Anharmonic zero-point energy of selenoformaldehyde

In dimensionless normal coordinates q ∈ ℝ⁶, without rotational and Coriolis terms, model selenoformaldehyde (SMILES C=[Se]) by H = Σωᵢ(pᵢ² + qᵢ²)/2 + V₃ + V₄ + 5Σqᵢ⁶, with pᵢ = −i∂ᵢ. In cm⁻¹, ω₁ = 3191 (C–H stretch), ω₂ = 3097 (C–H stretch), ω₃ = 1459 (bend), ω₄ = 969 (bend), ω₅ = 929 (bend) and ω₆ = 888 (C–Se stretch), and

V₃ = −702q₁²q₂ + 88q₁²q₃ + 423q₁q₃q₅ − 225q₂³ + 118q₂q₃² + 287q₂q₄² + 281q₂q₅² − 26(q₃³ + q₅²q₆) − 64q₃q₄² + 45q₃q₅² − 41q₆³,
V₄ = 25q₁⁴ + 133q₁²q₂² − 68q₁²q₃² − 107q₁²q₄² − 91(q₁²q₅² + q₂²q₅²) − 2q₁²q₆² − 291q₁q₂q₃q₅ + 21q₂⁴ − 54q₂²q₃² − 97q₂²q₄² + 1.3q₂²q₆² + 3.2q₃⁴ + 12q₃²q₄² + 50q₃²q₅² + 1.6q₃²q₆² + 17q₄⁴ + 26q₄²q₅² − 1.5q₄²q₆² + 15q₅⁴ + 2.4q₆⁴.

These are the leading terms, rounded, of a fit to B3LYP/def2-TZVPP gradients, and the sextic wall is added by hand. Bound the lowest eigenvalue E. All claims are about this model, not about experiment.

Bounds, including any figure marked "at least", are rounded outwards (lower ones down, upper ones up), and the threshold for t is rounded up. Widths and percentages come from the printed numbers.

The wall is needed. Without it, the potential along q = t(0, 1, 1, 0, 0, 0) is 2278t² − 133t³ − 29.8t⁴, negative beyond t = 6.80, so a wave packet moved out there has arbitrarily low energy.

The harmonic ground state has energy 5266.5, plus ¾(25 + 21 + 3.2 + 17 + 15 + 2.4) + ¼(133 − 68 − 107 − 182 − 2 − 54 − 97 + 1.3 + 12 + 50 + 1.6 + 26 − 1.5) = −9.2 from V₄ and 56.25 from the wall. So E ≤ 5313.55. At second order, V₃'s mean slopes lower this by 345.5²/6194 + 4.5²/2918 + 74.5²/1776 = 22.404, and its three-quantum states by 31.097 (12.997 from q₁²q₂). The result, 5260.049, is no bound.

For polynomials Wᵢ(q), ‖(∂ᵢ + Wᵢ)ψ‖² ≥ 0 says that pᵢ² ≥ ∂ᵢWᵢ − Wᵢ². So E ≥ L if the potential plus Σωᵢ(∂ᵢWᵢ − Wᵢ²)/2 − L is a sum of squares. A semidefinite program finds W and Gram matrices of sizes 36, 26, 14 and 8, which are then made exact and checked. The slack is the distance from L to the best upper bound, 5259.72, relative to the 53.8 by which the harmonic state lies above that.

terms in Wᵢ | coefficients | L | slack | time
linear | 17 | 2793.3 | 4580% | 800 ms
linear, and qᵢ², qᵢ³ | 26 | 3907.3 | 2510% | 500 ms
any quadratic (without qᵢ³) | 62 | 3700.4 | 2900% | 600 ms
cubic in qᵢ and one other mode | 102 | 5082.6 | 329% | 700 ms
any cubic | 174 | 5230.1 | 55% | 1.1 s

Ritz's method gives E ≤ 5289.60 with up to 2 quanta (28 states), 5260.45 with up to 4 quanta (210 states), 5259.90 with up to 6 quanta (924 states) and 5259.72 with up to 10 quanta (8008 states).

The last certificate's largest terms are

W₁ ≈ 0.994q₁ − 0.145q₁q₂ + 0.062q₃q₅ − 0.029q₂q₃q₅
W₂ ≈ 0.993q₂ − 0.094 − 0.07q₁² − 0.07q₂²
W₃ ≈ 1.001q₃ + 0.084q₁q₅ + 0.045q₂q₃ − 0.042q₁q₂q₅
W₄ ≈ 1.006q₄ + 0.133q₂q₄ − 0.063q₁²q₄ − 0.035q₂²q₄
W₅ ≈ 0.981q₅ + 0.149q₂q₅ + 0.109q₁q₃ − 0.056q₁q₂q₃
W₆ ≈ 1.012q₆ − 0.053 − 0.043q₆² + 0.018q₆³

To first order, −702q₁²q₂ calls for 2·(−702)/9479 = −0.15 as the coefficient of q₁q₂ in W₁; the optimum has −0.15. The dual program is a relaxation: it minimizes the energy over moments of q that obey just these inequalities. The next table gives the fall in L when one Wᵢ alone is kept linear, and uncertified moments for linear W / cubic W / the best Ritz state.

mode | loss | ⟨q⟩ | ⟨q²⟩ | ⟨q⁴⟩
1 (3191) | 160 | 0 | 0.900 / 0.522 / 0.513 | 7.19 / 0.79 / 0.78
2 (3097) | 210 | −0.245 / 0.111 / 0.107 | 0.997 / 0.536 / 0.524 | 8.56 / 0.83 / 0.83
3 (1459) | 16 | −0.020 / 0.001 / 0.001 | 1.264 / 0.501 / 0.492 | 14.07 / 0.76 / 0.71
4 (969) | 11 | 0 | 1.080 / 0.502 / 0.490 | 10.29 / 0.76 / 0.70
5 (929) | 10 | 0 | 1.448 / 0.494 / 0.483 | 18.48 / 0.75 / 0.68
6 (888) | 17 | 0.071 / 0.075 / 0.070 | 0.519 / 0.491 / 0.482 | 0.82 / 0.72 / 0.68

Of the first row's slack, the second row (one-mode terms) removes 45%, and the fourth (those and pairs of modes) 93%. For this model of selenoformaldehyde, 5230.1 ≤ E ≤ 5259.72, a width of 0.56% of E. The harmonic value 5266.5 is too high by at least 6.7, and the second-order one is too high by at least 0.32. With the wall raised from 5, the same methods give [5297, 5354] (width 57) at 15 and [5482, 5594] (width 110) at 50.

Gaps and ratios use the printed bounds unless stated. Intermediate decimals and uncertified values are each rounded from full precision. The final lower bound is the row 'any cubic', and needs its whole certificate, not just the terms printed.